Ground-state bootstrap of a star of double wells

On the whole of ℝ⁴, with ħ = 1, H = ½(p_x² + p_y² + p_z² + p_w²) + V and
  V = −2(x² + y² + z² + w²) + (x⁴ + y⁴ + z⁴ + w⁴) − 0.25(xw + xy + xz) + x.
Bound the ground energy E₀ on both sides.

Bounds, including derived ones, are rounded outwards (lower ones down, upper ones up). Widths, growth factors and percentages come from the printed numbers.

Expanded, V = x⁴ + y⁴ + z⁴ + w⁴ − 2x² − 0.25xy − 0.25xz − 0.25xw − 2y² − 2z² − 2w² + x. The ground state is invariant under (z, w) → (w, z) and (y, z) → (z, y). The partial derivatives of V are
  V_x = 4x³ − 4x − 0.25y − 0.25z − 0.25w + 1
  V_y = 4y³ − 0.25x − 4y
  V_z = 4z³ − 0.25x − 4z
  V_w = 4w³ − 0.25x − 4w
Stationarity, ⟨[H, O]⟩ = 0, gives
  O = xp_x: ⟨p_x²⟩ = 4⟨x⁴⟩ − 4⟨x²⟩ − 0.25⟨xy⟩ − 0.25⟨xz⟩ − 0.25⟨xw⟩ + ⟨x⟩
  O = yp_y: ⟨p_y²⟩ = 4⟨y⁴⟩ − 0.25⟨xy⟩ − 4⟨y²⟩
  O = p_x: 4⟨x³⟩ − 4⟨x⟩ − 0.25⟨y⟩ − 0.25⟨z⟩ − 0.25⟨w⟩ + 1 = 0
  O = p_y: 4⟨y³⟩ − 0.25⟨x⟩ − 4⟨y⟩ = 0
  O = xp_y − yp_x: −4⟨x³y⟩ + 4⟨xy³⟩ − 0.25⟨x²⟩ + 0.25⟨y²⟩ + 0.25⟨yz⟩ + 0.25⟨yw⟩ − ⟨y⟩ = 0
  O = xp_z − zp_x: −4⟨x³z⟩ + 4⟨xz³⟩ − 0.25⟨x²⟩ + 0.25⟨yz⟩ + 0.25⟨z²⟩ + 0.25⟨zw⟩ − ⟨z⟩ = 0
So E₀ = ⟨ε⟩, with ε = 3x⁴ + 3y⁴ + 3z⁴ + 3w⁴ − 4x² − 0.5xy − 0.5xz − 0.5xw − 4y² − 4z² − 4w² + 1.5x.

Every state has ⟨O†O⟩ ≥ 0, and the ground state also has ⟨O†[H, O]⟩ ≥ 0, as O cannot lower its energy. For O = ∂_x + W, with a polynomial W, these are ⟨P⟩ ≥ 0 and ⟨N⟩ ≥ 0, where
  P = xV_x + W² − W_x, N = ½V_xx − 2WV_x + 0.5|∇W|², and likewise in the other variables.

From below:
  O = ∂_x + 1.2 + 0.5x − 0.2y − 0.2z − 0.2w − 0.9x²: P₁ = 4.81x⁴ − 0.9x³ + 0.36x²y + 0.36x²z + 0.36x²w − 5.91x² − 0.45xy − 0.45xz − 0.45xw + 0.04y² + 0.08yz + 0.08yw + 0.04z² + 0.08zw + 0.04w² + 4x − 0.48y − 0.48z − 0.48w + 0.94
  O = ∂_y + 0.5 − 0.3x + 0.6y − 0.4x²: P₂ = 0.16x⁴ + 4y⁴ + 0.24x³ − 0.48x²y − 0.31x² − 0.61xy − 3.64y² − 0.3x + 0.6y − 0.35
  O = ∂_z + 0.5 − 0.3x + 0.6z − 0.4x²: P₃ = 0.16x⁴ + 4z⁴ + 0.24x³ − 0.48x²z − 0.31x² − 0.61xz − 3.64z² − 0.3x + 0.6z − 0.35
  O = ∂_w + 0.5 − 0.3x + 0.6w − 0.4x²: P₄ = 0.16x⁴ + 4w⁴ + 0.24x³ − 0.48x²w − 0.31x² − 0.61xw − 3.64w² − 0.3x + 0.6w − 0.35
  ε − 0.5P₁ − 0.5P₂ − 0.5P₃ − 0.5P₄ = 0.355x⁴ + y⁴ + z⁴ + w⁴ + 0.09x³ + 0.06x²y + 0.06x²z + 0.06x²w − 0.58x² + 0.03xy + 0.03xz + 0.03xw − 2.2y² − 0.04yz − 0.04yw − 2.2z² − 0.04zw − 2.2w² − 0.05x − 0.06y − 0.06z − 0.06w + 0.055
This is −4.2 plus a sum of squares, whose exact Gram matrix has size 9.
Hence E₀ ≥ −4.2.

From above:
  O = ∂_x + 2.1x: N₅ = −16.8x⁴ + 22.8x² + 1.05xy + 1.05xz + 1.05xw − 4.2x + 0.205
  O = ∂_y + 2.3y: N₆ = −18.4y⁴ + 1.15xy + 24.4y² + 0.645
  O = ∂_z + 2.3z: N₇ = −18.4z⁴ + 1.15xz + 24.4z² + 0.645
  O = ∂_w + 2.3w: N₈ = −18.4w⁴ + 1.15xw + 24.4w² + 0.645
  −ε − 0.204N₅ − 0.164N₆ − 0.164N₇ − 0.164N₈ + 0.226V_x + 0.003V_y + 0.003V_z + 0.003V_w = 0.4272x⁴ + 0.0176y⁴ + 0.0176z⁴ + 0.0176w⁴ + 0.904x³ + 0.012y³ + 0.012z³ + 0.012w³ − 0.6512x² + 0.0972xy + 0.0972xz + 0.0972xw − 0.0016y² − 0.0016z² − 0.0016w² − 1.54945x − 0.0685y − 0.0685z − 0.0685w − 0.13316
This is −1.3 plus a sum of squares, whose exact Gram matrix has size 10.
Hence E₀ ≤ 1.3.

Give weight 1 to x, y, z and w and weight 2 to each momentum. Both conditions, for all O up to a total weight, and stationarity, for products of two such O, form a semidefinite program in the moments. Its least and greatest ⟨H⟩ bound E₀, and its duals are checked exactly. The width between the bounds is relative to the zero-point energy, E₀ − min V ≈ 4.80.

constraints | free moments | lower | upper | width | seconds
⟨V⟩ with position moments only | 24 | −5.9271 | none | — | 0.04
weight 2, without ⟨O†[H, O]⟩ ≥ 0 | 21 | −3.77 | none | — | 0.06
weight 2 (19 operators) | 32 | −3.77 | 0.70 | 0.93 | 0.09
weight 3 (55 operators) | 107 | −1.28 | 0.05 | 0.28 | 3
weight 4 (140 operators) | 246 | −1.1293 | −0.89 | 0.050 | 76

Trial states give E₀ ≤ −1.118 (Hartree product) and E₀ ≤ −1.1267 (15 oscillator states a variable).

With constraints left out at weight 3, each bound's distance from the opposite end of the best interval, [−1.1293, −1.1267], grows by the factor in brackets:

restriction | lower | upper
momenta appear in no product | −1.33 (×1.3) | 0.64 (×1.5)
no O above weight 2 mixes variables | −1.28 (×1.0) | 0.12 (×1.1)
no O above weight 2 mixes three variables | −1.28 (×1.0) | 0.05 (×1.0)
⟨O†O⟩ only without momenta | −5.76 (×30) | 0.75 (×1.6)
no O of weight 3 acts on x | −1.57 (×2.9) | 0.63 (×1.5)

The same constraints bound other means. The further columns are uncertified.

mean of | certified at weight 3 | a loose optimum at weight 2, without ⟨O†[H, O]⟩ ≥ 0 | Hartree product state
x | [−0.92, −0.13] | −0.10 | −0.86
y | [−0.7, 0.5] | −0.0029 | −0.29
x² | [0.65, 1.09] | 1.14 | 0.97
y² | [0.45, 0.81] | 1.09 | 0.61
xy | [−0.32, 0.62] | 0.48 | 0.25
zw | [−0.21, 0.46] | 0.27 | 0.085
x⁴ | [0.91, 1.77] | 1.34 | 1.54
p_x² | [0.75, 1.43] | 0.36 | 1.24

The covariance of x and y is in [−1.0, 1.1], which leaves its sign open. A Gaussian with variances 0.18, 0.42, 0.42 and 0.42, centred at (−0.88, −0.19, −0.19, −0.19), gives E₀ ≤ −0.665, above the best upper bound by 9.6% of the zero-point energy. The harmonic approximation min V + ½Σω, with min V ≈ −5.927 and ω ≈ 2.97, 2.98, 2.98, 3.55, gives 0.313, which is provably too high.